Uncertainty principles compared for a linear-plus-quadratic potential in three dimensions

A particle in three dimensions has H = −∇² + V with V = r²/2 + r/4 (ħ²/2m = 1). E₀ is its lowest energy with angular momentum ℓ = 3. Find which inequalities for the kinetic energy T bound E₀, and how well.

Bounds are rounded outwards (lower ones down, upper ones up). Gaps and percentages come from the rounded numbers as printed.

Writing ψ = r³Yf(r), with Y a spherical harmonic, makes f a radial function in 9 dimensions, with ∇²f = f″ + 8f′/r and weight r⁸.

The radial field r^q has divergence (q + 8)r^(q − 1), so Cauchy–Schwarz gives 4T⟨r^(2q)⟩ ≥ (q + 8)²⟨r^(q − 1)⟩². The power means ⟨r^k⟩^(1/k) grow with k.

Hardy, q = −1. T ≥ (49/4)⟨1/r²⟩, so H ≥ U = r²/2 + r/4 + 49/(4r²), and
  r²(U − 87/16) = r⁴/2 + r³/4 − 87r²/16 + 49/4 = r(r − 9/4)²(r/2 + 5/2) + (105/32)(r − 27/14)² + 41/896 ≥ 0
gives E₀ ≥ 87/16 = 5.4375.

Coulomb, q = 0. With s = 1/⟨1/r⟩, T ≥ 16/s², while ⟨r²⟩ ≥ s² and ⟨r⟩ ≥ s. So ⟨H⟩ ≥ F = s²/2 + s/4 + 16/s², and
  s²(F − 31/5) = s⁴/2 + s³/4 − 31s²/5 + 16 = s(s − 7/3)²(s/2 + 31/12) + (47/15)(s − 9/4)² + 19s/540 + 11/80 ≥ 0
gives E₀ ≥ 31/5 = 6.2.

Intermediate, q = 1/2. With s = ⟨r⟩, ⟨1/√r⟩² ≥ 1/s and T ≥ 289/(16s²), while ⟨r²⟩ ≥ s² and ⟨r⟩ = s. So ⟨H⟩ ≥ F = s²/2 + s/4 + 289/(16s²), and
  s²(F − 33/5) = s⁴/2 + s³/4 − 33s²/5 + 289/16 = s(s − 12/5)²(s/2 + 53/20) + (81/25)(s − 106/45)² + 849/10000 ≥ 0
gives E₀ ≥ 33/5 = 6.6.

Heisenberg, q = 1. With s = √⟨r²⟩, T ≥ 81/(4s²). But ⟨r⟩ ≤ s points the wrong way for r/4, so the minimum of s²/2 + s/4 + 81/(4s²), about 6.987, is not shown to be a bound.

Upper bound. The mean energy of any trial state is at least E₀. The state f = e^(−a²r²/2) has ⟨rⁿ⁺²⟩/⟨rⁿ⟩ = (n + 9)/(2a²) and ⟨r⟩ = 128/(35√π·a), and kinetic energy 9a²/2. So ⟨H⟩ = 9a²/2 + 9/(4a²) + 32/(35√π·a), which has a minimum near a = 0.861, and a = 7/8 gives E₀ ≤ 441/128 + 144/49 + 256/(245√π) < 6.9737.

So 6.6000 ≤ E₀ ≤ 6.9737, a gap of 5.4% of the height above the bottom of the well. Numerically (uncertified) E₀ ≈ 6.97009. On the same scale the lower bounds 5.4375, 6.2000 and 6.6000 miss it by 22%, 11% and 5.3%, and the upper by 0.052%.